Density-matrix bounds for SiP⁻ as the orbital space grows

The bond length is set to 2.00 Å. H(M) is the Coulomb Hamiltonian of 10 electrons in the 5 highest filled orbitals of restricted Hartree–Fock/def2-SVP and the first M − 5 of their MP2 natural virtual orbitals, with 10 inner orbitals (6 a₁, 2 b₁, 2 b₂) kept full. This finite model is defined by its integrals in double precision, and its lower bounds say nothing about the continuum.

Orbitals (C2v labels; main atomic weights; outer means beyond the valence shells):
1 (a₁): σ; P 3s 58%, Si 3s 24%
2 (a₁): mixed σ; Si 3s 46%, P 3p 26%
3 (a₁): σ; Si 3p 43%, P 3p 39%
4 (b₁), 5 (b₂): π; P 3p 62%, Si 3p 37%
6 (b₁), 7 (b₂): π*; Si 3p 61%, P 3p 38%
8 (a₁): σ*; Si 3p 36%, P 3p 30%
9 (a₁): outer σ
10 (b₁), 11 (b₂): outer π

E(M) is its lowest singlet eigenvalue, in millihartree (mEh) from the Hartree–Fock determinant Φ, at −629.4497 hartree. How tight are the lower bounds at M = 7, 8, 9 and 11, and does a bound for one space hold in the next?

Energy bounds are rounded outwards (lower ones down, upper ones up), and the tabulated MP2, CCSD and CCSD(T) energies towards E. The gaps and percentages that follow come from the printed numbers.

⟨H⟩ is linear in the one- and two-electron density matrices (the moments), so its minimum under conditions that every state obeys is a lower bound, here certified in interval arithmetic. The minimizing moments are called the optimum. With annihilators a, occupations n = a†a and their total N, ⟨B†B⟩ ≥ 0 for any linear combination B of monomials aa (D), a†a† (Q) or a†a (G). For aaa (T1) or a†aa (T2), the three-electron terms cancel in ⟨B†B + BB†⟩ ≥ 0. The moments are spin-invariant, and obey the sum rules ⟨X(N − 10)⟩ = ⟨XS_z⟩ = 0 for X = 1 or a†a.

The MP2 occupations of orbitals 6 to 11 are 0.069, 0.069, 0.032, 0.016, 0.014, 0.014. Full CI gives the trial states Ψ, which are numerically exact.
M | determinants | totally symmetric singlet functions | distinct moments | E ≤
7 | C(7,5)² = 441 | 60 | 209 | −52.257
8 | C(8,5)² = 3,136 | 328 | 352 | −76.648
9 | C(9,5)² = 15,876 | 1,436 | 570 | −89.877
11 | C(11,5)² = 213,444 | 15,548 | 1,111 | −123.138

Lower bounds, each with its gap over the correlation energy −E(M) and its seconds:
M | DQ | DQG | DQG+T1 | DQG+T1+T2
7 | −164.8 (215%, 0.03) | −55.80 (6.8%, 0.06) | −54.85 (5.0%, 0.1) | −52.798 (1.0%, 0.6)
8 | −416 (443%, 0.04) | −84.89 (11%, 0.09) | −82.27 (7.3%, 0.2) | −77.269 (0.81%, 1.4)
9 | −636 (608%, 0.1) | −112.1 (25%, 0.2) | −100.08 (11%, 0.4) | −90.867 (1.1%, 3.8)
11 | −1198 (873%, 0.4) | −162.2 (32%, 0.6) | −142.76 (16%, 1.9) | −124.690 (1.3%, 19)

At M = 7 (moments are uncertified), the DQG optimum violates T1, for example on orbitals 2 [mixed σ], 3 [σ], 4 [π] and 6 [π*]. Take B₁ = a₄↑a₃↓a₃↑, B₂ = a₄↑a₂↓a₂↑ and B₃ = a₆↓a₆↑a₄↑ (braces are anticommutators).
rounded mean of | Ψ | DQG
{B₁†, B₁} = n₃↑n₃↓n₄↑ + (1−n₃↑)(1−n₃↓)(1−n₄↑) = 1 − n₃↑ − n₃↓ − n₄↑ + n₃↑n₃↓ + n₃↑n₄↑ + n₃↓n₄↑ | 0.9614 | 0.9585
{B₂†, B₂} = n₂↑n₂↓n₄↑ + (1−n₂↑)(1−n₂↓)(1−n₄↑) | 0.9575 | 0.9554
{B₃†, B₃} = n₄↑n₆↑n₆↓ + (1−n₄↑)(1−n₆↑)(1−n₆↓) | 0.0053 | 0.0045
{B₁†, B₂} = [n₄↑ + (1−n₄↑)]a†₃↑a†₃↓a₂↓a₂↑ = a†₃↑a†₃↓a₂↓a₂↑ | 0.0032 | 0.0054
{B₁†, B₃} = [n₄↑ + (1−n₄↑)]a†₃↑a†₃↓a₆↓a₆↑ = a†₃↑a†₃↓a₆↓a₆↑ | −0.0284 | −0.0403
{B₂†, B₃} = [n₄↑ + (1−n₄↑)]a†₂↑a†₂↓a₆↓a₆↑ = a†₂↑a†₂↓a₆↓a₆↑ | −0.0544 | −0.0627
For B = B₁ + B₂ + 16B₃, the last column gives ⟨B†B + BB†⟩ = 0.9585 + 0.9554 + 256×0.0045 + 2×0.0054 − 32×0.0403 − 32×0.0627 = −0.2193, against 0.6325 in Ψ. Alone, this 3×3 block gives E ≥ −55.78, closing 0.6% of the gap.

At M = 7, the DQG optimum violates T2, for example on orbitals 4, 5 [π] and 6 [π*]. Take B₁ = a†₅↓a₅↑a₄↑ and B₂ = a†₆↓a₆↑a₄↑.
rounded mean of | Ψ | DQG
{B₁†, B₁} = n₄↑n₅↑(1−n₅↓) + (1−n₄↑)(1−n₅↑)n₅↓ = n₅↓ + n₄↑n₅↑ − n₄↑n₅↓ − n₅↑n₅↓ | 0.007 | 0.003
{B₂†, B₂} = n₄↑n₆↑(1−n₆↓) + (1−n₄↑)(1−n₆↑)n₆↓ | 0.003 | 0.003
{B₁†, B₂} = [n₄↑ + (1−n₄↑)]a†₅↑a†₆↓a₆↑a₅↓ = a†₅↑a†₆↓a₆↑a₅↓ | 0.004 | 0.007
In the last column the cross term's size exceeds the Cauchy–Schwarz limit √(0.003×0.003) = 0.003. For B = B₁ − B₂, ⟨B†B + BB†⟩ = 0.003 + 0.003 − 2×0.007 = −0.008, against 0.002 in Ψ. Alone, this 2×2 block gives E ≥ −55.68, closing 3.4% of the gap.

At M = 8, the DQG optimum violates T1, for example on orbitals 2 [mixed σ], 4 [π] and 6 [π*]. Take B₁ = a₄↑a₂↓a₂↑ and B₂ = a₆↓a₆↑a₄↑.
rounded mean of | Ψ | DQG
{B₁†, B₁} = n₂↑n₂↓n₄↑ + (1−n₂↑)(1−n₂↓)(1−n₄↑) = 1 − n₂↑ − n₂↓ − n₄↑ + n₂↑n₂↓ + n₂↑n₄↑ + n₂↓n₄↑ | 0.9549 | 0.9548
{B₂†, B₂} = n₄↑n₆↑n₆↓ + (1−n₄↑)(1−n₆↑)(1−n₆↓) | 0.0056 | 0.0035
{B₁†, B₂} = [n₄↑ + (1−n₄↑)]a†₂↑a†₂↓a₆↓a₆↑ = a†₂↑a†₂↓a₆↓a₆↑ | −0.0556 | −0.0657
In the last column the cross term's size exceeds the Cauchy–Schwarz limit √(0.9548×0.0035) = 0.0578. For B = B₁ + 12B₂, ⟨B†B + BB†⟩ = 0.9548 + 144×0.0035 − 24×0.0657 = −0.1180, against 0.4269 in Ψ. Alone, this 2×2 block gains next to nothing.

At M = 8, the DQG optimum violates T2, for example on orbitals 4, 5 [π] and 7 [π*]. Take B₁ = a†₄↑a₇↑a₅↑ and B₂ = a†₄↓a₇↓a₅↑.
rounded mean of | Ψ | DQG
{B₁†, B₁} = (1−n₄↑)n₅↑n₇↑ + n₄↑(1−n₅↑)(1−n₇↑) = n₄↑ − n₄↑n₅↑ − n₄↑n₇↑ + n₅↑n₇↑ | 0.0041 | 0.0055
{B₂†, B₂} = (1−n₄↓)n₅↑n₇↓ + n₄↓(1−n₅↑)(1−n₇↓) | 0.0096 | 0.0041
{B₁†, B₂} = −[n₅↑ + (1−n₅↑)]a†₄↓a†₇↑a₇↓a₄↑ = −a†₄↓a†₇↑a₇↓a₄↑ | −0.0035 | −0.0068
In the last column the cross term's size exceeds the Cauchy–Schwarz limit √(0.0055×0.0041) = 0.0047. For B = B₁ + B₂, ⟨B†B + BB†⟩ = 0.0055 + 0.0041 − 2×0.0068 = −0.0040, against 0.0067 in Ψ. Alone, this 2×2 block gives E ≥ −84.86, closing 0.4% of the gap.

The best bounds enclose the fall in E at each step. The last two columns name the first trial state that lies below the smaller space's lower bound.
step | at least | at most | undercuts DQG | undercuts DQ
7 → 8 | −52.798 − (−76.648) = 23.85 | −52.257 − (−77.269) = 25.012 | M = 8 | none here
8 → 9 | −77.269 − (−89.877) = 12.608 | −76.648 − (−90.867) = 14.219 | M = 9 | none here
9 → 11 | −90.867 − (−123.138) = 32.271 | −89.877 − (−124.690) = 34.813 | M = 11 | none here
So a bound does not carry over: the best one for M = 7, 8 or 9 is provably false in the next space.

Floating-point approximations, and the side of E(M) on which the bounds put them:
M | MP2 | CCSD | CCSD(T)
7 | −40.3 above | −50.75 above | −51.70 above
8 | −67.7 above | −74.3 above | −75.71 above
9 | −77.1 above | −87.0 above | −88.79 above
11 | −106.8 above | −118.7 above | −121.96 above
With all 21 virtual orbitals, MP2 gives −201.5.